Which of these lower bounds are real? 10 electrons in 7 orbitals of SiF⁻ at 2.05 Å

SiF⁻, with its nuclei 2.05 Å apart along z. We keep 10 electrons in 7 localized ROHF/cc-pVDZ orbitals of the triplet, and freeze the other 14. Filled in the mean field: 1 = σ(Si–F), 2 = px(F), 3 = py(F), 4 = s(Si). Half filled: 5 = px(Si), 6 = py(Si). Empty: 7 = σ*(Si–F).
H = Σ h_pq E_pq + ½ Σ (pq|rs) (E_pq E_rs − δ_qr E_ps), where E_pq = a†_p↑ a_q↑ + a†_p↓ a_q↓. It is defined by these rounded integrals, in millihartree, with h_pq = h_qp and (pq|rs) = (qp|rs) = (rs|pq). Any others are small, and are set to zero.
h11 = −5323, h22 = −4942, h33 = −4942, h44 = −2699, h55 = −2380, h66 = −2380, h77 = −3032, h14 = −135, h17 = 723, h25 = 289, h36 = 289, h47 = −363
(11|11) = 889, (11|22) = 744, (11|33) = 744, (11|44) = 260, (11|55) = 260, (11|66) = 260, (11|77) = 431, (22|22) = 849, (22|33) = 766, (22|44) = 218, (22|55) = 231, (22|66) = 227, (22|77) = 365, (33|33) = 849, (33|44) = 218, (33|55) = 227, (33|66) = 231, (33|77) = 365, (44|44) = 409, (44|55) = 350, (44|66) = 350, (44|77) = 347, (55|55) = 340, (55|66) = 302, (55|77) = 309, (66|66) = 340, (66|77) = 309, (77|77) = 379
(12|12) = 70, (13|13) = 70, (14|14) = 7, (15|15) = 3, (16|16) = 3, (17|17) = 94, (23|23) = 41, (24|24) = 1, (25|25) = 13, (26|26) = 1, (27|27) = 11, (34|34) = 1, (35|35) = 1, (36|36) = 13, (37|37) = 11, (45|45) = 75, (46|46) = 75, (47|47) = 60, (56|56) = 19, (57|57) = 19, (67|67) = 19
(11|14) = 15, (11|17) = −184, (11|25) = −59, (11|36) = −59, (11|47) = 76, (22|14) = 6, (22|17) = −171, (22|25) = −81, (22|36) = −70, (22|47) = 60, (33|14) = 6, (33|17) = −171, (33|25) = −70, (33|36) = −81, (33|47) = 60, (44|14) = −2, (44|17) = 39, (44|25) = 13, (44|36) = 13, (44|47) = −17, (55|14) = 2, (55|17) = 25, (55|25) = 12, (55|36) = 8, (55|47) = 5, (66|14) = 2, (66|17) = 25, (66|25) = 8, (66|36) = 12, (66|47) = 5, (77|14) = 11, (77|17) = −11, (77|25) = −6, (77|36) = −6, (77|47) = 26
(12|15) = −5, (12|24) = 1, (12|27) = −19, (12|45) = 9, (12|57) = 11, (13|16) = −5, (13|34) = 1, (13|37) = −19, (13|46) = 9, (13|67) = 11, (14|17) = 7, (14|25) = 2, (14|36) = 2, (14|47) = 17, (15|24) = 1, (15|27) = 4, (15|45) = −1, (15|57) = 5, (16|34) = 1, (16|37) = 4, (16|46) = −1, (16|67) = 5, (17|25) = 27, (17|36) = 27, (17|47) = −5, (23|26) = −5, (23|35) = −5, (23|56) = 2, (24|27) = 2, (24|45) = 7, (24|57) = 3, (25|36) = 11, (25|47) = −2, (26|35) = 1, (26|56) = 2, (27|45) = 6, (27|57) = 3, (34|37) = 2, (34|46) = 7, (34|67) = 3, (35|56) = 2, (36|47) = −2, (37|46) = 6, (37|67) = 3, (45|57) = 8, (46|67) = 8

Several shortcuts offer a lower bound on the lowest triplet level without proving a gap. The aim is to refute each with a trial state, or else to prove it properly. The exact low levels and their states were computed first, by diagonalization. No proof relies on them, but they were used to pose the problem, and help to choose where to start and when to stop. A ket such as |22u2duu⟩ is the normalized, spin-adapted configuration with those occupations n1, n2, …, where u and d are single electrons that raise and lower the running spin by ½ (Condon–Shortley phases, creators in orbital order). Numbers are shown rounded, so 0.00 need not be exactly zero, and bounds are rounded outwards. Any number whose inputs aren't all shown comes from unrounded values, and a list of the lowest or largest may stop within a tie.

Setting up
E₁ ≤ E₂ ≤ … are the levels of H on the 210 triplet configurations of 10 electrons.
Measure energies from ⟨2222uu0|H|2222uu0⟩ = −21785. The mean field of |2222uu0⟩, F_pq = h_pq + Σ_r n_r [(pq|rr) − ½(pr|rq)], has F11 = −568, F22 = −298, F33 = −298, F44 = −282, F55 = 126.5, F66 = 126.5, F77 = 407, F14 = −95, F25 = −8 and F36 = −8, with the rest at most 3 in size.
The lowest diagonal energies:
  |2222uu0⟩ at 0
  ⟨2222u0u|H|2222u0u⟩ = F77 − F66 + ½(66|66) − (66|77) + ½(56|56) − ½(57|57) + ½(67|67) = 407 − 126.5 + ½·340 − 309 + ½·19 − ½·19 + ½·19 = 151 (py(Si) → σ*)
  ⟨22220uu|H|22220uu⟩ = F77 − F55 + ½(55|55) − (55|77) + ½(56|56) + ½(57|57) − ½(67|67) = 407 − 126.5 + ½·340 − 309 + ½·19 + ½·19 − ½·19 = 151 (px(Si) → σ*)
  ⟨222u2u0|H|222u2u0⟩ = F55 − F44 + ½(55|55) − (44|55) + ½(45|45) − ½(46|46) + ½(56|56) = 126.5 + 282 + ½·340 − 350 + ½·75 − ½·75 + ½·19 = 238 (s(Si) → px(Si))
  |222uu20⟩ at 238, |22u2duu⟩ at 347

A trial state for E₁
Let ψ be the normalized lowest state in a trial space of selected configurations, with the mean μ (an upper bound), the residual r = (H − μ)ψ and the variance σ² = |r|². Select |2222uu0⟩ and |0222uu2⟩. Their matrix's lower triangle:
  |2222uu0⟩: 0
  |0222uu2⟩: 94, 1682
Then μ = −5.2 and σ² = 7150. Here ψ = 1.00|2222uu0⟩ − 0.06|0222uu2⟩. The trial space holds the lowest configuration and the one that couples to it most. It was picked from six simple trial spaces, favouring those for which the exact level shows that shortcuts fail. If the first level is E and the second is at least β > μ, then ⟨(H − E)(H − β)⟩ ≥ 0 gives Temple's bound E ≥ μ − σ²/(β − μ), whose last term is the loss.

The shortcuts (none of them proved, with Δ = H_ff − μ)
  (a) Temple's formula with the second Ritz value: β = 1687 gives −5.24 − 7150/1692 = −9.5
  (b) Temple's formula with the second diagonal energy: β = 151 gives −5.2 − 7150/156 = −51.0
  (c) Weinstein's μ − σ, as some level lies within σ of μ: −5.2 − √7150 = −89.8
  (d) Second order, doubled for safety, μ − 2 Σ r²/Δ: −5.2 − 2(60²/903 + 13²/384 + 25²/1433 + …) = −20.3
  (e) The line through the lowest configuration's and ψ's variance and mean, at zero variance: −5.24·16000/(16000 − 7150) = −9.5

What could they have missed?
A configuration with coupling r that lies Δ higher should lower a state by the gain √(Δ²/4 + r²) − Δ/2. The gains for ψ add up to 7.5, as if its residual lay 7150/7.5 = 953 above μ, so any β much above 950 is suspect. But the residual can't warn of a state that ψ barely couples to. Each low configuration, less the gains from those above it:
  |2222uu0⟩: 0 − 13 = −13, with 1.00 in ψ
  |2222u0u⟩: 151 − 22 = 129, with r = 0
  |22220uu⟩: 151 − 22 = 129, with r = 0
  |222u2u0⟩: 238 − 32 = 206, with r = 0

To second order, E₁ ≈ −13. So try to prove E₁ > −89.8, which takes a lower bound on E₁.

A lower bound on E₁
The bootstrap bounds an operator from below by writing it, at fixed electron number and spin, as a constant plus spin-summed squares |O|² = O†O of combinations of aa, a†a† or a†a (the P, Q and G conditions). Its certificates are checked exactly but not printed. The bootstrap of H itself gives E₁ ≥ −15. Below, P†_pq creates a normalized singlet pair. In |2222uu0⟩ the squares add up to 15, with 5 from densities, 3 from spin densities, 6 from hole pairs and the rest from electron pairs. That includes 5.1 from 230|E_17 + 0.3E_25 + 0.3E_36 − 0.3E_47 + 0.08E_71 − 0.05 + …|² and 4.3 from 432|P†_11 + 0.5P†_44 + 0.2P†_22 + 0.2P†_33 + 0.1P†_77 + …|².

Hence E₁ ≥ −15, which is above −20.3. So (b), (c) and (d) are true.

To second order, E₁ ≈ −12.7. So try to prove E₁ < −9.5, which takes an upper bound on E₁.

Improving the trial state for E₁
Each addition cancels its share of σ², but brings new residuals.
Candidates to add:
  |222uuud⟩: r = 0.998·12.7 + 0.056·8.1 = 13.1, Δ = 384, gain 0.45, share 2%
  |2220uu2⟩ (s(Si)² → σ*²): r = 0.998·60 − 0.056·7 = 59.5, Δ = 903, gain 3.9, share 50%
  |u2u2u2d⟩ (σ py(F) → py(Si) σ*): r = 0.998·26.6 − 0.056·31 = 24.8, Δ = 1433, gain 0.43, share 9%
  |uu222ud⟩ (σ px(F) → px(Si) σ*): r = −0.998·26.6 + 0.056·31 = −24.8, Δ = 1433, gain 0.43, share 9%
This step's goal is to bring the upper bound on E₁ below −9.6. Steps of fewer configurations were tried first, but the best of each size falls short of that. Add |2220uu2⟩, |u2u2u2d⟩ and |uu222ud⟩, the best three of these for μ. Then μ = −9.99 and σ² = 2800.

Hence E₁ ≤ −9.9, which is below −9.5. So (a) and (e) are false.

Result
So E₁ lies in [−15, −9.9], a window of 5.1.
  (a) −9.5: false, by at least 0.4
  (b) −51.0: true, with at least 36 to spare
  (c) −89.8: true, with at least 74 to spare
  (d) −20.29: true, with at least 5.2 to spare
  (e) −9.5: false, by at least 0.4
Diagonalization gives E₁ = −13.37 and E₂ = 126 (computed). So (b) reached a true bound from a false β.

A second case: 10 electrons in 7 orbitals of SiF⁻ at 1.56 Å

SiF⁻, with its nuclei 1.56 Å apart along z. We keep 10 electrons in 7 localized ROHF/cc-pVDZ orbitals of the triplet, and freeze the other 14. Filled in the mean field: 1 = σ(Si–F), 2 = px(F), 3 = py(F), 4 = s(Si). Half filled: 5 = px(Si), 6 = py(Si). Empty: 7 = σ*(Si–F).
Now H has these integrals:
h11 = −6190, h22 = −5231, h33 = −5231, h44 = −2830, h55 = −2565, h66 = −2565, h77 = −3198, h14 = −188, h17 = 694, h25 = 402, h36 = 402, h47 = −381
(11|11) = 995, (11|22) = 791, (11|33) = 791, (11|44) = 293, (11|55) = 304, (11|66) = 304, (11|77) = 494, (22|22) = 836, (22|33) = 755, (22|44) = 252, (22|55) = 279, (22|66) = 270, (22|77) = 419, (33|33) = 836, (33|44) = 252, (33|55) = 270, (33|66) = 279, (33|77) = 419, (44|44) = 407, (44|55) = 341, (44|66) = 341, (44|77) = 337, (55|55) = 330, (55|66) = 293, (55|77) = 307, (66|66) = 330, (66|77) = 307, (77|77) = 381
(12|12) = 112, (13|13) = 112, (14|14) = 5, (15|15) = 4, (16|16) = 4, (17|17) = 89, (23|23) = 40, (24|24) = 3, (25|25) = 25, (26|26) = 2, (27|27) = 19, (34|34) = 3, (35|35) = 2, (36|36) = 25, (37|37) = 19, (45|45) = 73, (46|46) = 73, (47|47) = 51, (56|56) = 18, (57|57) = 19, (67|67) = 19
(11|14) = 15, (11|17) = −186, (11|25) = −85, (11|36) = −85, (11|47) = 80, (22|14) = 10, (22|17) = −152, (22|25) = −106, (22|36) = −92, (22|47) = 66, (33|14) = 10, (33|17) = −152, (33|25) = −92, (33|36) = −106, (33|47) = 66, (44|14) = −2, (44|17) = 25, (44|25) = 16, (44|36) = 16, (44|47) = −24, (55|14) = 2, (55|17) = 10, (55|25) = 10, (55|36) = 5, (55|47) = 5, (66|14) = 2, (66|17) = 10, (66|25) = 5, (66|36) = 10, (66|47) = 5, (77|14) = 9, (77|17) = −32, (77|25) = −16, (77|36) = −16, (77|47) = 23
(12|15) = −15, (12|24) = 5, (12|27) = −21, (12|45) = 15, (12|57) = 20, (13|16) = −15, (13|34) = 5, (13|37) = −21, (13|46) = 15, (13|67) = 20, (14|17) = 6, (14|25) = 1, (14|36) = 1, (14|47) = 12, (15|24) = 1, (15|27) = 7, (15|45) = −2, (15|57) = 2, (16|34) = 1, (16|37) = 7, (16|46) = −2, (16|67) = 2, (17|25) = 36, (17|36) = 36, (17|47) = −8, (23|26) = −7, (23|35) = −7, (23|56) = 4, (24|27) = 4, (24|45) = 12, (24|57) = 5, (25|36) = 21, (25|47) = −4, (26|35) = 2, (26|56) = 2, (27|45) = 11, (27|57) = 5, (34|37) = 4, (34|46) = 12, (34|67) = 5, (35|56) = 2, (36|47) = −4, (37|46) = 11, (37|67) = 5, (45|57) = 11, (46|67) = 11

Several shortcuts offer a lower bound on the lowest triplet level without proving a gap. The aim is to refute each with a trial state, or else to prove it properly. Again the exact levels and states were used to pose the problem, and help to choose where to start and when to stop.

Setting up
E₁ ≤ E₂ ≤ … are the levels of H on the 210 triplet configurations of 10 electrons.
Measure energies from ⟨2222uu0|H|2222uu0⟩ = −24191. The mean field of |2222uu0⟩ has F11 = −1070, F22 = −418.5, F33 = −418.5, F44 = −231, F55 = 168, F66 = 168, F77 = 557 and F14 = −139, with the rest at most 7 in size.
The lowest diagonal energies:
  |2222uu0⟩ at 0
  ⟨222u2u0|H|222u2u0⟩ = F55 − F44 + ½(55|55) − (44|55) + ½(45|45) − ½(46|46) + ½(56|56) = 168 + 231 + ½·330 − 341 + ½·73 − ½·73 + ½·18 = 232 (s(Si) → px(Si))
  ⟨222uu20|H|222uu20⟩ = F66 − F44 + ½(66|66) − (44|66) − ½(45|45) + ½(46|46) + ½(56|56) = 168 + 231 + ½·330 − 341 − ½·73 + ½·73 + ½·18 = 232 (s(Si) → py(Si))
  |2222u0u⟩ at 256

A trial state for E₁
Select |2222uu0⟩, |0222uu2⟩, |2220uu2⟩, |u2u2u2d⟩, |uu222ud⟩, |u2d2u2u⟩ and |ud222uu⟩. Their matrix's lower triangle:
  |2222uu0⟩: 0
  |0222uu2⟩: 89, 2832
  |2220uu2⟩: 51, 5, 1118
  |u2u2u2d⟩: 33, 42, 0, 2039
  |uu222ud⟩: −33, −42, 0, −17, 2039
  |u2d2u2u⟩: 30, −2.8, 0, 57, 0, 2151
  |ud222uu⟩: −30, 2.8, 0, 0, 57, −6.5, 2151
Then μ = −6.9 and σ² = 3510. Here ψ = 1.00|2222uu0⟩ − 0.05|2220uu2⟩ − 0.03|0222uu2⟩ − 0.02|u2u2u2d⟩ + 0.02|uu222ud⟩ − 0.01|u2d2u2u⟩ + 0.01|ud222uu⟩. The trial space holds the lowest configuration and the six that couple to it most. It was picked from six simple trial spaces, favouring those for which the exact level shows that shortcuts fail.

The shortcuts (none of them proved, with Δ = H_ff − μ)
  (a) Temple's formula with the second Ritz value: β = 1120 gives −6.9 − 3510/1127 = −10.0
  (b) Temple's formula with the second diagonal energy: β = 232 gives −6.9 − 3510/239 = −21.6
  (c) Weinstein's μ − σ, as some level lies within σ of μ: −6.9 − √3515 = −66.2
  (d) Second order, doubled for safety, μ − 2 Σ r²/Δ: −6.9 − 2(15²/485 + 19²/847 + 19²/847 + …) = −13.6
  (e) The line through the lowest configuration's and ψ's variance and mean, at zero variance: −6.9·17400/(17400 − 3510) = −8.6

What could they have missed?
The gains for ψ add up to 3.4, as if its residual lay 3510/3.4 = 1000 above μ, so any β much above 1000 is suspect. Each low configuration, less the gains from those above it:
  |2222uu0⟩: 0 − 10 = −10, with 1.00 in ψ
  |222u2u0⟩: 232 − 32 = 200, with r = 0
  |222uu20⟩: 232 − 32 = 200, with r = 0
  |2222u0u⟩: 256 − 24 = 232, with r = 0

To second order, E₁ ≈ −10. So try to prove E₁ > −66.2, which takes a lower bound on E₁.

A lower bound on E₁
The bootstrap of H itself gives E₁ ≥ −11.5. In |2222uu0⟩ the squares add up to 11.5, with 5 from densities, 2 from spin densities, 3 from hole pairs and the rest from electron pairs. That includes 4.3 from 421|E_17 + 0.3E_25 + 0.3E_36 − 0.2E_47 + 0.05E_71 + …|².

Hence E₁ ≥ −11.5, which is above −13.6. So (b), (c) and (d) are true.

To second order, E₁ ≈ −10.3. So try to prove E₁ < −8.6, which takes an upper bound on E₁.

Improving the trial state for E₁
Candidates to add:
  |222uuud⟩: r = 0.998·17.3 − 0.045·46 + 0.031·6.9 = 15.4, Δ = 485, gain 0.49, share 7%
  |222uduu⟩: r = −0.998·13 − 0.045·52 + 0.031·4.2 + 0.014·2 + … = −14.9, Δ = 592, gain 0.37, share 6%
  |22uuu2d⟩: r = 0.998·17.3 + 0.015·122 − 0.045·4.6 − 0.014·6.5 = 18.8, Δ = 847, gain 0.42, share 10%
  |2202uu2⟩: r = 0.998·19 − 0.031·112 + 0.014·23 − 0.045·3 + … = 15.8, Δ = 1537, gain 0.16, share 7%
  |2u2u2ud⟩: r = −0.998·17.3 − 0.015·122 + 0.045·4.6 + 0.014·6.5 = −18.8, Δ = 847, gain 0.42, share 10%
  |2uu2220⟩: r = 0.998·19 − 0.014·25 − 0.014·25 − 0.015·18 + … = 18, Δ = 1447, gain 0.22, share 9%
  |u22duu2⟩: r = 0.998·11 + 0.045·157 + 0.031·181 − 0.014·7 + … = 23.66, Δ = 1579, gain 0.35, share 16%
This step's goal is to bring the upper bound on E₁ below −8.7. Steps of fewer configurations were tried first, but the best of each size falls short of that. Add all but |2202uu2⟩ and |2uu2220⟩, the best five of these for μ. Then μ = −8.85 and σ² = 1820.

Hence E₁ ≤ −8.8, which is below −8.6. So (e) is false.

To second order, E₁ ≈ −10.16. So try to prove E₁ < −10, which takes an upper bound on E₁.

Improving the trial state for E₁
The largest |r| are 17 on |2uu2220⟩, 16 on |2022uu2⟩ and 16 on |2202uu2⟩. Totals above each cut:
  above 10: eight configurations, gain 0.79, share 77%
  above 5: 15 configurations, gain 1.2, share 91%
  above 3: 21 configurations, gain 1.3, share 97%
  above 2: 27 configurations, gain 1.3, share 99%
This step's goal is to bring the upper bound on E₁ below −10.1. Of the cuts on |r| that were tried (10, 5 and 3), take the highest that meets the goal. Add all above 5, and then any whose new residuals are above it, which takes the trial space from 12 to 31 configurations. Then μ = −10.2 and σ² = 127.

Hence E₁ ≤ −10.2, which is below −10. So (a) is false.

Result
So E₁ lies in [−11.5, −10.2], a window of 1.3.
  (a) −10.022: false, by at least 0.17
  (b) −21.6: true, with at least 10 to spare
  (c) −66.2: true, with at least 54 to spare
  (d) −13.6: true, with at least 2.1 to spare
  (e) −8.65: false, by at least 1.5
Diagonalization gives E₁ = −10.29 and E₂ = 200 (computed). So (b) reached a true bound from a false β.